Density-matrix bounds for singlet BeC as its bond stretches, (6e, 8o)

The bond length is set to r = 1.4, 1.67, 2, 2.4, 2.8, 3.3 and 4.2 Å. At each point H is the Coulomb Hamiltonian of 6 electrons in the 8 natural orbitals of a ¹A₁ CASSCF/cc-pVDZ solution, with 2 inner orbitals (2 a₁) kept full. This finite model is defined by its integrals in double precision, and its lower bounds say nothing about the continuum.

Orbitals at 1.67 Å (C2v labels; main atomic weights; outer means beyond the valence shells):
1 (a₁): σ; C 2s 79%, Be 2s 13%
2 (b₂): π; C 2p 79%, Be 2p 21%
3 (a₁): σ; C 2p 48%, Be 2s 34%
4 (a₁): σ*; Be 2s 44%, C 2p 41%
5 (b₂): π*; Be 2p 75%, C 2p 21%
6 (b₁): C 2pπ
7 (a₁): σ on Be; Be 2p 72%, Be 2s 8%, non-valence 10%
8 (b₁): partly outer π

E(r) is H's lowest singlet eigenvalue, in millihartree (mEh) from −52.190 hartree. The correlation energy will mean its depth below the restricted Hartree–Fock solution of H that is reached from Φ, the closed-shell determinant of these orbitals with most weight in that state. How do the lower bounds hold up along this path, and do MP2 or coupled cluster fall below them?

Energy bounds are rounded outwards (lower ones down, upper ones up), and MP2, CCSD and CCSD(T) energies towards E. The bounds' gaps, and the percentages that follow, come from the printed numbers.

⟨H⟩ is linear in the one- and two-electron density matrices (the moments), so its minimum under conditions that every state obeys is a lower bound, here certified in interval arithmetic. The minimizing moments are called the optimum. With annihilators a, occupations n = a†a and their total N, ⟨B†B⟩ ≥ 0 for any linear combination B of monomials aa (D), a†a† (Q) or a†a (G). For aaa (T1) or a†aa (T2), the three-electron terms cancel in ⟨B†B + BB†⟩ ≥ 0. The moments are spin-invariant, and obey the sum rules ⟨X(N − 6)⟩ = ⟨XS_z⟩ = 0 for X = 1 or a†a.

Full CI gives the trial state Ψ (¹A₁), which is numerically exact, so the gaps below are the lower bounds' own slack.
r | natural occupations | weight of Φ | correlation energy | E ≤
1.4 Å | 1.96 1.90 1.78 0.18 0.08 0.07 0.01 0.01 | 0.83 | 126 | −95.67
1.67 Å | 1.95 1.89 1.78 0.20 0.09 0.06 0.01 0.01 | 0.82 | 134 | −139.10
2 Å | 1.95 1.85 1.76 0.23 0.13 0.06 0.02 0.01 | 0.80 | 134 | −122.90
2.4 Å | 1.96 1.73 0.95 0.95 0.22 0.08 0.08 0.03 | 0.40 | 111 | −90.90
2.8 Å | 1.96 1.77 0.98 0.98 0.12 0.07 0.07 0.05 | 0.42 | 93.0 | −72.11
3.3 Å | 1.95 1.80 1.00 1.00 0.07 0.06 0.06 0.04 | 0.44 | 91.1 | −68.880
4.2 Å | 1.95 1.81 1.00 1.00 0.07 0.06 0.06 0.05 | 0.44 | 91.4 | −68.772

Lower bounds, with each gap as a share of the correlation energy:
r | DQ | DQG | DQG+T1 | DQG+T1+T2
1.4 Å | −580 (384%) | −126.0 (24%) | −117.1 (17%) | −97.76 (1.7%)
1.67 Å | −698 (417%) | −170.8 (24%) | −161.7 (17%) | −141.32 (1.7%)
2 Å | −783 (493%) | −159.4 (27%) | −148.9 (19%) | −125.94 (2.3%)
2.4 Å | −906 (734%) | −131.2 (36%) | −123.6 (29%) | −97.46 (5.9%)
2.8 Å | −936 (929%) | −96.8 (27%) | −92.3 (22%) | −74.85 (2.9%)
3.3 Å | −1003 (1025%) | −74.16 (5.8%) | −72.75 (4.2%) | −69.059 (0.20%)
4.2 Å | −1099 (1127%) | −69.968 (1.3%) | −69.518 (0.82%) | −68.785 (0.014%)
mean seconds | 0.08 | 0.2 | 0.3 | 2.1

Next is the DQG optimum, uncertified. An eigenvalue is the least value of a condition's mean square over B with coefficients of norm 1 (– if above −10⁻⁵). At every point another singlet is so close that the optimum may resemble a mixture of states.
r | DQG gap | largest difference from Ψ's occupations | T1 eigenvalue | T2 eigenvalue | gap closed by T1
1.4 Å | 30.33 | 0.28 | −0.030 | −0.054 | 29%
1.67 Å | 31.7 | 0.24 | −0.028 | −0.036 | 29%
2 Å | 36.5 | 0.31 | −0.031 | −0.043 | 29%
2.4 Å | 40.3 | 0.32 | −0.041 | −0.058 | 19%
2.8 Å | 24.69 | 0.47 | −0.031 | −0.057 | 18%
3.3 Å | 5.28 | 0.056 | −0.024 | −0.036 | 27%
4.2 Å | 1.196 | 0.015 | −0.021 | −0.022 | 38%

At 1.67 Å, Ψ has the leading weights |22200000⟩ 0.823, |22020000⟩ 0.070, |21111000⟩ 0.035 (digits are occupations of that point's natural orbitals, in order). The DQG optimum violates T2, for example on orbitals 1 [σ], 2 [π], 3 [σ] and 5 [π*]. Take B₁ = a†₃↑a₂↑a₁↑ and B₂ = a†₁↓a₅↓a₁↑ (braces are anticommutators).
rounded mean of | Ψ | DQG
{B₁†, B₁} = n₁↑n₂↑(1−n₃↑) + (1−n₁↑)(1−n₂↑)n₃↑ = n₃↑ + n₁↑n₂↑ − n₁↑n₃↑ − n₂↑n₃↑ | 0.1006 | 0.1113
{B₂†, B₂} = n₁↑(1−n₁↓)n₅↓ + (1−n₁↑)n₁↓(1−n₅↓) | 0.0080 | −0.0004
{B₁†, B₂} = −[n₁↑ + (1−n₁↑)]a†₁↓a†₂↑a₅↓a₃↑ = −a†₁↓a†₂↑a₅↓a₃↑ | −0.0013 | −0.0189
The last column's −0.0004 for B₂ is already impossible, and the cross term makes it worse. For B = B₁ + 4B₂, ⟨B†B + BB†⟩ = 0.1113 − 16×0.0004 − 8×0.0189 = −0.0463, against 0.2182 in Ψ. Alone, this 2×2 block gives E ≥ −170.6, closing 0.6% of the gap.

That optimum also violates T1, for example on orbitals 1 [σ], 5 [π*] and 6 [C 2pπ]. Take B₁ = a₆↓a₆↑a₁↑ and B₂ = a₅↓a₅↑a₁↑.
rounded mean of | Ψ | DQG
{B₁†, B₁} = n₁↑n₆↑n₆↓ + (1−n₁↑)(1−n₆↑)(1−n₆↓) = 1 − n₁↑ − n₆↑ − n₆↓ + n₁↑n₆↑ + n₁↑n₆↓ + n₆↑n₆↓ | 0.021 | 0.039
{B₂†, B₂} = n₁↑n₅↑n₅↓ + (1−n₁↑)(1−n₅↑)(1−n₅↓) | 0.041 | 0.026
{B₁†, B₂} = [n₁↑ + (1−n₁↑)]a†₆↑a†₆↓a₅↓a₅↑ = a†₆↑a†₆↓a₅↓a₅↑ | 0.017 | 0.039
In the last column the cross term's size exceeds the Cauchy–Schwarz limit √(0.039×0.026) = 0.032. For B = B₁ − B₂, ⟨B†B + BB†⟩ = 0.039 + 0.026 − 2×0.039 = −0.013, against 0.028 in Ψ. Alone, this 2×2 block gains next to nothing.

At 2.4 Å, where the DQG gap is largest in mEh, Ψ has the leading weights |22020000⟩ 0.401, |22200000⟩ 0.401, |21011010⟩ 0.031. The DQG optimum violates T2, for example on orbitals 1 [C 2sσ], 2 [σ] and 5 [σ*]. Take B₁ = a†₁↓a₅↑a₂↑ and B₂ = a†₁↓a₅↑a₁↑.
rounded mean of | Ψ | DQG
{B₁†, B₁} = (1−n₁↓)n₂↑n₅↑ + n₁↓(1−n₂↑)(1−n₅↑) = n₁↓ − n₁↓n₂↑ − n₁↓n₅↑ + n₂↑n₅↑ | 0.039 | 0.011
{B₂†, B₂} = n₁↑(1−n₁↓)n₅↑ + (1−n₁↑)n₁↓(1−n₅↑) | 0.005 | 0.002
{B₁†, B₂} = [(1−n₁↓)n₅↑ − n₁↓(1−n₅↑)]a†₂↑a₁↑ = −(n₁↓ − n₅↑)a†₂↑a₁↑ | 0.008 | 0.011
In the last column the cross term's size exceeds the Cauchy–Schwarz limit √(0.011×0.002) = 0.005. For B = B₁ − B₂, ⟨B†B + BB†⟩ = 0.011 + 0.002 − 2×0.011 = −0.009, against 0.028 in Ψ. Alone, this 2×2 block gains next to nothing.

That optimum also violates T1, for example on orbitals 2 [σ], 5 [σ*] and 6, 7 [π*]. Take B₁ = a₆↓a₆↑a₂↑, B₂ = a₇↓a₇↑a₂↑ and B₃ = a₅↓a₅↑a₂↑.
rounded mean of | Ψ | DQG
{B₁†, B₁} = n₂↑n₆↑n₆↓ + (1−n₂↑)(1−n₆↑)(1−n₆↓) = 1 − n₂↑ − n₆↑ − n₆↓ + n₂↑n₆↑ + n₂↑n₆↓ + n₆↑n₆↓ | 0.105 | 0.117
{B₂†, B₂} = n₂↑n₇↑n₇↓ + (1−n₂↑)(1−n₇↑)(1−n₇↓) | 0.105 | 0.117
{B₃†, B₃} = n₂↑n₅↑n₅↓ + (1−n₂↑)(1−n₅↑)(1−n₅↓) | 0.031 | 0.012
{B₁†, B₂} = [n₂↑ + (1−n₂↑)]a†₆↑a†₆↓a₇↓a₇↑ = a†₆↑a†₆↓a₇↓a₇↑ | −0.002 | 0.011
{B₁†, B₃} = [n₂↑ + (1−n₂↑)]a†₆↑a†₆↓a₅↓a₅↑ = a†₆↑a†₆↓a₅↓a₅↑ | 0.020 | 0.036
{B₂†, B₃} = [n₂↑ + (1−n₂↑)]a†₇↑a†₇↓a₅↓a₅↑ = a†₇↑a†₇↓a₅↓a₅↑ | 0.020 | 0.036
For B = B₁ + B₂ − 3B₃, the last column gives ⟨B†B + BB†⟩ = 0.117 + 0.117 + 9×0.012 + 2×0.011 − 6×0.036 − 6×0.036 = −0.068, against 0.245 in Ψ. Alone, this 3×3 block gains next to nothing.

At 4.2 Å, Ψ has the leading weights |22020000⟩ 0.441, |22200000⟩ 0.441, |20202000⟩ 0.016. The DQG optimum violates T2, for example on orbitals 2 [Be 2sσ] and 3, 4 [C 2pπ]. For B = a†₂↓a₄↑a₃↑, {B†, B} = (1−n₂↓)n₃↑n₄↑ + n₂↓(1−n₃↑)(1−n₄↑) = n₂↓ − n₂↓n₃↑ − n₂↓n₄↑ + n₃↑n₄↑ has the rounded mean 0.000 in Ψ, but −0.010 in that optimum. Alone, this inequality, the better of two tried, gives E ≥ −69.913, closing 4.6% of the gap.

MP2, CCSD (iterated from the CISD amplitudes) and CCSD(T) are floating-point values for the same H, on the restricted Hartree–Fock solution that Φ relaxes to.
r | HOMO–LUMO gap (hartree) | MP2 | CCSD | CCSD(T)
1.4 Å | 0.35 | −60.1 | −89.7 | −94.65
1.67 Å | 0.32 | −108.2 | −133.1 | −137.69
2 Å | 0.33 | −76.9 | −115.7 | −121.36
2.4 Å | 0.35 | −29.5 | −80.5 | −83.3
2.8 Å | 0.36 | −20.0 | −67.4 | −68.1
3.3 Å | 0.39 | −18.2 | −68.37 | −68.60
4.2 Å | 0.39 | −17.7 | −68.730 | −68.761
All the values shown lie above the upper bounds, and so above E.

One point's lower bound and another's upper bound enclose E(4.2 Å) − E(1.67 Å), which the trial energies put at 70.328.
conditions | at least | at most | width over that
DQG | −69.968 − (−139.10) = 69.132 | −68.772 − (−170.8) = 102.028 | 47%
DQG+T1 | −69.518 − (−139.10) = 69.582 | −68.772 − (−161.7) = 92.928 | 33%
DQG+T1+T2 | −68.785 − (−139.10) = 70.315 | −68.772 − (−141.32) = 72.548 | 3.2%
DQG+T1+T2 proves that 1.67 Å is the lowest of these points in this orbital space, whereas DQG+T1 cannot rule out 2 Å.